Contact forces on a line: energy bounds for ABC with masses 3 : 1 : 3

Particles on a continuous line, at zero total momentum, have H = Σpᵢ²/2mᵢ − Σgᵢⱼ δ(xᵢ − xⱼ), with ħ = 1, masses m_A = 3, m_B = 1 and m_C = 3, and couplings g_AC = 2, g_BC = 1 and g_AB = 1, 2 or 5. Bound the bottom E of the spectrum of ABC, and test its stability.

Bounds given as decimals are rounded outwards (lower ones down, upper ones up), and decimal values of ε down. Percentages come from the printed numbers.

Pairs. If the kinetic energy is shared out as Σaᵢⱼpᵢⱼ², with pᵢⱼ conjugate to xᵢ − xⱼ, each attractive pair contributes at least −g²/4a. With μ the reduced mass, the naive a = 1/(4μ) drops the pairs' overall motion, and Hall and Post's a = (mᵢ + mⱼ)/(2μΣm) does not. Their optimized version also mixes spectators' momenta into each pᵢⱼ (particles are numbered alphabetically). Percentages are gaps to the best upper bound, relative to its size.
For g_AB = 1, the attractive pairs AB, AC and BC get a = (1/3, 1/6, 1/3) and E ≥ −3/4 − 6 − 3/4 = −15/2 (71%), or a = (8/21, 2/7, 8/21) and E ≥ −21/32 − 7/2 − 21/32 = −77/16 (10%). With p₁₂ = (p₁ − p₂)/2 + (3/8)p₃, p₁₃ = (p₁ − p₃)/2 and p₂₃ = (p₂ − p₃)/2 − (3/8)p₁, the shares can be a = (0.3318, 0.3229, 0.3318), rounded down, and E ≥ −4.604 (5.2%).
For g_AB = 2, the attractive pairs AB, AC and BC get a = (1/3, 1/6, 1/3) and E ≥ −3 − 6 − 3/4 = −39/4 (64%), or a = (8/21, 2/7, 8/21) and E ≥ −21/8 − 7/2 − 21/32 = −217/32 (14%). With p₁₂ = (p₁ − p₂)/2 + (9/28)p₃, p₁₃ = (p₁ − p₃)/2 + (1/12)p₂ and p₂₃ = (p₂ − p₃)/2 − (4/15)p₁, the shares can be a = (0.46878, 0.30495, 0.24658), rounded down, and E ≥ −6.427 (7.9%).
For g_AB = 5, the attractive pairs AB, AC and BC get a = (1/3, 1/6, 1/3) and E ≥ −75/4 − 6 − 3/4 = −51/2 (73%), or a = (8/21, 2/7, 8/21) and E ≥ −525/32 − 7/2 − 21/32 = −329/16 (40%). With p₁₂ = (p₁ − p₂)/2 + (11/42)p₃, p₁₃ = (p₁ − p₃)/2 + (3/11)p₂ and p₂₃ = (p₂ − p₃)/2 + (1/66)p₁, the shares can be a = (0.6169, 0.2572, 0.1549), rounded down, and E ≥ −15.64 (6.3%).

Orderings. Cut space into the orderings of the particles, and split each contact's g into shares y and y′ for the two orderings that meet there. In one ordering, give the particles numbers u that step up by y from left to right. Completing the squares |∂ᵢΨ + 2mᵢuᵢΨ|², with Σmu shifted to 0, absorbs those shares and leaves the energy ε = −2[Σmu² − (Σmu)²/Σm], so E ≥ min ε. One choice is y = g/2. Another is Barta's, 2mᵢuᵢ = −∂ᵢ ln ψ for ψ = exp(−Σκᵢⱼ|xᵢ − xⱼ|) with κ = μg, and then ε is ψ's local energy. Mirror images are counted together.
For g_AB = 1, κ = 3/4 (AB), 3 (AC) and 3/4 (BC).
ordering | ε for y = g/2 | 2mu from ψ | its ε
ABC | −3 | −15/4, 0, 15/4 | −75/16
ACB | −33/7 | −15/4, 9/4, 3/2 | −69/16
BAC | −33/7 | −3/2, −9/4, 15/4 | −69/16
Halving is limited by ACB, where u = (0, 1, 3/2) and E ≥ −2[21/4 − (9/2)²/7] = −33/7 (7.7%). Barta's choice is limited by ABC, and gives E ≥ −75/16 (7.1%).
For g_AB = 2, κ = 3/2 (AB), 3 (AC) and 3/4 (BC).
ordering | ε for y = g/2 | 2mu from ψ | its ε
ABC | −48/7 | −9/2, 3/4, 15/4 | −6
ACB | −33/7 | −9/2, 9/4, 9/4 | −27/4
BAC | −48/7 | −9/4, −3/2, 15/4 | −21/4
Halving is limited by ABC, where u = (0, 1, 3/2) and E ≥ −2[31/4 − (11/2)²/7] = −48/7 (15%). Barta's choice is limited by ACB, and gives E ≥ −27/4 (13%).
For g_AB = 5, κ = 15/4 (AB), 3 (AC) and 3/4 (BC).
ordering | ε for y = g/2 | 2mu from ψ | its ε
ABC | −201/7 | −27/4, 3, 15/4 | −231/16
ACB | −33/7 | −27/4, 9/4, 9/2 | −297/16
BAC | −129/7 | −9/2, 3/4, 15/4 | −201/16
Halving is limited by ABC, where u = (0, 5/2, 3) and E ≥ −2[133/4 − (23/2)²/7] = −201/7 (95%). Barta's choice is limited by ACB, and gives E ≥ −297/16 (26%).

Best shares. Maximizing min ε, with y + y′ ≥ g at each contact, is a convex problem, whose solution is rounded here. The last column compares its multipliers with the orderings' probabilities in the best one-term trial state shown below, each rounded so that they add up to 1. For g_AB = 1:
ordering | y | ε | probability
ABC | 0.604, 0.604 | −4.378 | 0.175 / 0.166
ACB | 1, 0.396 | −4.377 | 0.413 / 0.417
BAC | 0.396, 1 | −4.377 | 0.412 / 0.417
So E ≥ −4.378, and with six decimals in y, E ≥ −4.37654 (0.016%, 0.06 s).
For g_AB = 2:
ordering | y | ε | probability
ABC | 1.086, 0.292 | −5.967 | 0.214 / 0.217
ACB | 1.056, 0.708 | −5.965 | 0.383 / 0.368
BAC | 0.914, 0.944 | −5.967 | 0.403 / 0.415
So E ≥ −5.967, and with six decimals in y, E ≥ −5.9658 (0.12%, 0.01 s).
For g_AB = 5:
ordering | y | ε | probability
ABC | 2.53, −0.67 | −14.77 | 0.286 / 0.294
ACB | 1.34, 1.67 | −14.78 | 0.300 / 0.268
BAC | 2.47, 0.66 | −14.75 | 0.414 / 0.438
So E ≥ −14.78, and with six decimals in y, E ≥ −14.761 (0.33%, 0.02 s).

Upper bounds. The state exp(−Σ c × gap between neighbours) is continuous if each rate c depends only on the two groups that the gap separates, and an ordering then has weight Π1/c, as does its mirror image.
For g_AB = 1, ψ has c = 15/4 (A|BC), 3/2 (B|AC) and 15/4 (C|AB), and the weighted mean of its ε gives E ≤ −35/8. A sum of six such terms gives −4.37584 (0.6 s).
For g_AB = 2, ψ has c = 9/2 (A|BC), 9/4 (B|AC) and 15/4 (C|AB), and the weighted mean of its ε gives E ≤ −333/56. Rates (4.4, 2.3, 3.9) give −5.9514, and a sum of six such terms gives −5.9585 (0.8 s).
For g_AB = 5, ψ has c = 27/4 (A|BC), 9/2 (B|AC) and 15/4 (C|AB), and the weighted mean of its ε gives E ≤ −117/8. Rates (6.7, 4.5, 4.1) give −14.674, and a sum of six such terms gives −14.713 (1.2 s).

Result. The same method bounds the fragments, whose energies are the break-up thresholds. For g_AB = 1, −4.37654 ≤ E ≤ −4.37584. The thresholds obey E(AC) ≥ −3, E(AB) ≥ −3/8 and E(BC) ≥ −3/8, so ABC is stable by at least 1.3. For g_AB = 2, −5.9658 ≤ E ≤ −5.9585. The thresholds obey E(AC) ≥ −3, E(AB) ≥ −3/2 and E(BC) ≥ −3/8, so ABC is stable by at least 2.9. For g_AB = 5, −14.761 ≤ E ≤ −14.713. The thresholds obey E(AB) ≥ −75/8, E(AC) ≥ −3 and E(BC) ≥ −3/8, so ABC is stable by at least 5.3.